Weighted cluster bounds for the depleted Kondo model on the Union Jack lattice at n = 1/3

Spin-½ electrons move on an infinite two-dimensional lattice with sites A and B in each cell. Each site i of kind A also has a localized spin ½, labelled i′. Each cell's bonds, with the far end's cell offset in brackets, are of two types:
  α (half-diagonals): A–B, B–A(1,0), B–A(0,1), B–A(1,1), with t = 1
  β (sides): A–A(1,0), A–A(0,1), with t = 0.25
Coordination numbers are 8 for A, and 4 for B.

  H = −Σ_bonds t T_ij + Σ_sites J_K S_i·S_i′,

with T_ij = Σ_σ (c†_iσ c_jσ + h.c.), n_i = n_i↑ + n_i↓ and S_i the spin at i. Here J_K = 6 on A; J_K = 0 on B. There are n = 1/3 electrons per site, or 2/3 per cell, and e is the ground-state energy per site. How well do clusters of 2 to 6 sites, and stars, bound e from below?

Bounds are rounded outwards (lower ones down, upper ones up), and levels are rounded down unless marked “about”. Unless stated otherwise, gaps and percentages come from the printed numbers.

Single bonds. Sharing each site's terms equally among its bonds writes H − μ Σ n_i, with μ = −6, as a sum of two-site operators h.
  α, 4 per cell (1 = A, 2 = B): h = −T_12 + 0.75 S_1·S_1′ + 0.75 n_1 + 1.5 n_2. With N = 0 to 4 electrons the lowest levels are 0, 27/32 − (1/32)√1465 ≥ −0.3524, 0.0878, 99/32 − (1/32)√1033 ≥ 2.0893 and 4.5.
  β, 2 per cell (1 = A, 2 = A): h = −0.25 T_12 + 0.75(S_1·S_1′ + S_2·S_2′) + 0.75(n_1 + n_2). The levels are 0, 0.5625 − 0.125√19 ≥ 0.0176, 0.3162, 2.0625 − 0.125√19 ≥ 1.5176 and 3.
A cell has ⟨Σ n_i⟩ = 2/3, so e ≥ [4 × (−0.3524) + 2 × (0) − 6 × 2/3]/2 = −2.7048.

Stars. Give each site its own terms, with μ = −4, and half of each of its bonds. Its neighbours then enter through a single orbital 2, with hopping ½√(Σt²).
  A: Σt² = 4 × 1² + 4 × 0.25², so h = −√1.0625 T_12 + 6 S_1·S_1′ + 4 n_1, with lowest levels 0, −0.25 − 0.75√2 ≥ −1.3107, −1.1672, 3.75 − 0.75√34 ≥ −0.6233 and 8 for N = 0 to 4.
  B: Σt² = 4 × 1², so h = −T_12 + 4 n_1, with lowest levels 0, 2 − √5 ≥ −0.2361, 4 − 2√5 ≥ −0.4722, 6 − √5 ≥ 3.7639 and 8 for N = 0 to 4.
So e ≥ [−1.3107 − 0.4722 − 4 × 2/3]/2 ≥ −2.2248.

Upper bounds come from trial states. Uncorrelated sites, filled at random so as to minimize just the on-site terms, have energy −1.5. A Fermi sea among frozen local spins (hardly any net spin) gives e ≤ −1.2329. Separate strips holding 2/3 of the bonds, in matrix-product states of bond dimension 120, give e ≤ −1.7737. A gap is the distance from a lower bound to −1.7737, relative to the energy −1.5 + 1.7737 = 0.2737 gained over the uncorrelated sites.

Anderson's clusters. Averaging a ground state over the lattice's symmetries keeps its energy and gives equivalent terms equal means. So if a cluster operator h has the same total coefficient, for each type of term, as one cell of H − μ Σ n_i, then 2e − (2/3)μ = ⟨h⟩, which is at least the lowest level λ of h over all sectors of particle number and Sᶻ. Each bound has its own best μ, and a cluster's means refer to a mixture of the lowest states of h with the right density. The table gives the lower bound on e when each total is shared equally, and when the shares are optimized. Sites are named by position, so B10 is site B of cell (1,0).
row | sites | shape | bonds | largest sector | equal weights | optimized | gap | seconds
(a) | A00 B00 A01 | triangle | 2α 1β | 28 | −2.2636 | −2.2636 | 179% | <0.1
(b) | B00 A01 B01 A11 | two triangles | 4α 1β | 104 | −2.1849 | −2.1849 | 150% | <0.1
(c) | A00 B00 A01 A10 | two triangles | 3α 2β | 173 | −2.0948 | −2.0783 | 111% | 0.1
(d) | A00 B00 A01 B01 A11 | three triangles | 5α 2β | 650 | −2.1112 | −2.0512 | 101% | 0.4
(e) | A00 B00 A01 A10 A11 | four triangles | 4α 4β | 1126 | −2.0116 | −2.0116 | 87% | 0.3
(f) | B00 A01 B01 A10 B10 A11 | four triangles | 7α 2β | 2136 | −2.1025 | −2.0320 | 94% | 1
(g) | A00 B00 A01 B01 A10 A11 | five triangles | 6α 4β | 4272 | −2.0580 | −1.9900 | 79% | 5
With equal weights (d), (f) and (g) each lose to some smaller cluster.

Number the sites as listed, from 1. Row (c) has bonds α 12 23 24, β 13 14. Its optimized weights, at μ = −5.1, round to
  h = −1.04 T_12 − 2.96(T_23 + T_24)/2 − 0.5(T_13 + T_14)/2 + 2.26 S_1·S_1′ + 3.74(S_3·S_3′ + S_4·S_4′)/2 + 1.69 n_1 + 3.41(n_3 + n_4)/2 + 5.1 n_2.
With 0, 1, 2, … electrons the lowest levels are about 0.00, −0.758, −0.756, −0.60, 1.49, 4.32, 7.85, 13.94, 20.40. The proved minimum gives e ≥ [−0.7577 − 5.1 × 2/3]/2 ≥ −2.0789. A separate certificate, not shown, has less rounded coefficients, and its own minimum over all particle numbers gives −2.0783.

Row (d) has bonds α 12 23 25 34 45, β 13 35. Its optimized weights, at μ = −5.07, round to
  h = −1.27 T_12 − 1.02 T_23 − 1.33 T_25 − 0.23 T_34 − 0.15 T_45 − 0.21 T_13 − 0.29 T_35 + 1.52 S_1·S_1′ + 2.47 S_3·S_3′ + 2.01 S_5·S_5′ + 1.41 n_1 + 1.9 n_3 + 1.76 n_5 + 4.87 n_2 + 0.2 n_4.
The levels are about 0.00, −0.722, −0.724, −0.64, −0.37, −0.08, 1.91, 4.70, 8.46, 14.19, 20.28. The proved minimum gives e ≥ [−0.7241 − 5.07 × 2/3]/2 ≥ −2.0521. A separate certificate with less rounded coefficients gives −2.0512.

Row (f) has bonds α 12 14 16 23 36 45 56, β 26 46. In its certificate, at μ = −4.9, h is the sum over rows of the coefficient times the average of the operators.
operators | equal share | mean at equal shares (uncertified) | optimized coefficient, rounded
T_ij on α bonds, total −4:
  T_12, T_14 | 2/7 | 0.44 | −2.34
  T_16 | 1/7 | 0.46 | −0.99
  T_23, T_45 | 2/7 | 0.48 | −0.22
  T_36, T_56 | 2/7 | 0.33 | −0.45
S_i·S_i′ on A, total 6:
  S_2·S_2′, S_4·S_4′ | 2/3 | −0.43 | 3.37
  S_6·S_6′ | 1/3 | −0.25 | 2.63
n_i on A, total 4.9:
  n_2, n_4 | 2/3 | 0.60 | 2.91
  n_6 | 1/3 | 0.41 | 1.99
n_i on B, total 4.9:
  n_1 | 1/3 | 0.17 | 4.57
  n_3, n_5 | 2/3 | 0.11 | 0.33
The terms that leave no choice add −0.5(T_26 + T_46)/2.
The levels are about 0.00, −0.75, −0.800, −0.788, −0.60, −0.40, −0.18, 0.11, 2.14, 4.68, 8.55, 13.89, 19.60. The proved minimum gives e ≥ [−0.8002 − 4.9 × 2/3]/2 ≥ −2.0335. A separate certificate with less rounded coefficients gives −2.0320. Equal weights let ⟨n_2⟩ exceed ⟨n_6⟩ by 0.19, and the optimum brings both to about 0.53.

Reweighting (f) gains 0.0705, or 21% of its gap at equal weights. By the unrounded bounds of separate runs, reweighting only T_ij gives 24% of that gain, only S_i·S_i′ gives 19% and only n_i gives 18%. Reweighting all but T_ij gives 31%, all but S_i·S_i′ gives 95% and all but n_i gives 32%.

The gap 0.2583 of (f) splits among the terms of H by the difference of their uncertified means:
term | coefficient per site | mean in the bound | in the best trial state | part of the gap
T_ij on α bonds | −2 | 0.405 | 0.212 | 0.386
T_ij on β bonds | −0.25 | 0.457 | 0.167 | 0.073
S_i·S_i′ on A | 3 | −0.369 | −0.436 | −0.201

Result: −1.9900 ≤ e ≤ −1.7737, a gap of 79%. The lower bound comes from row (g), by a separate certificate that is not shown.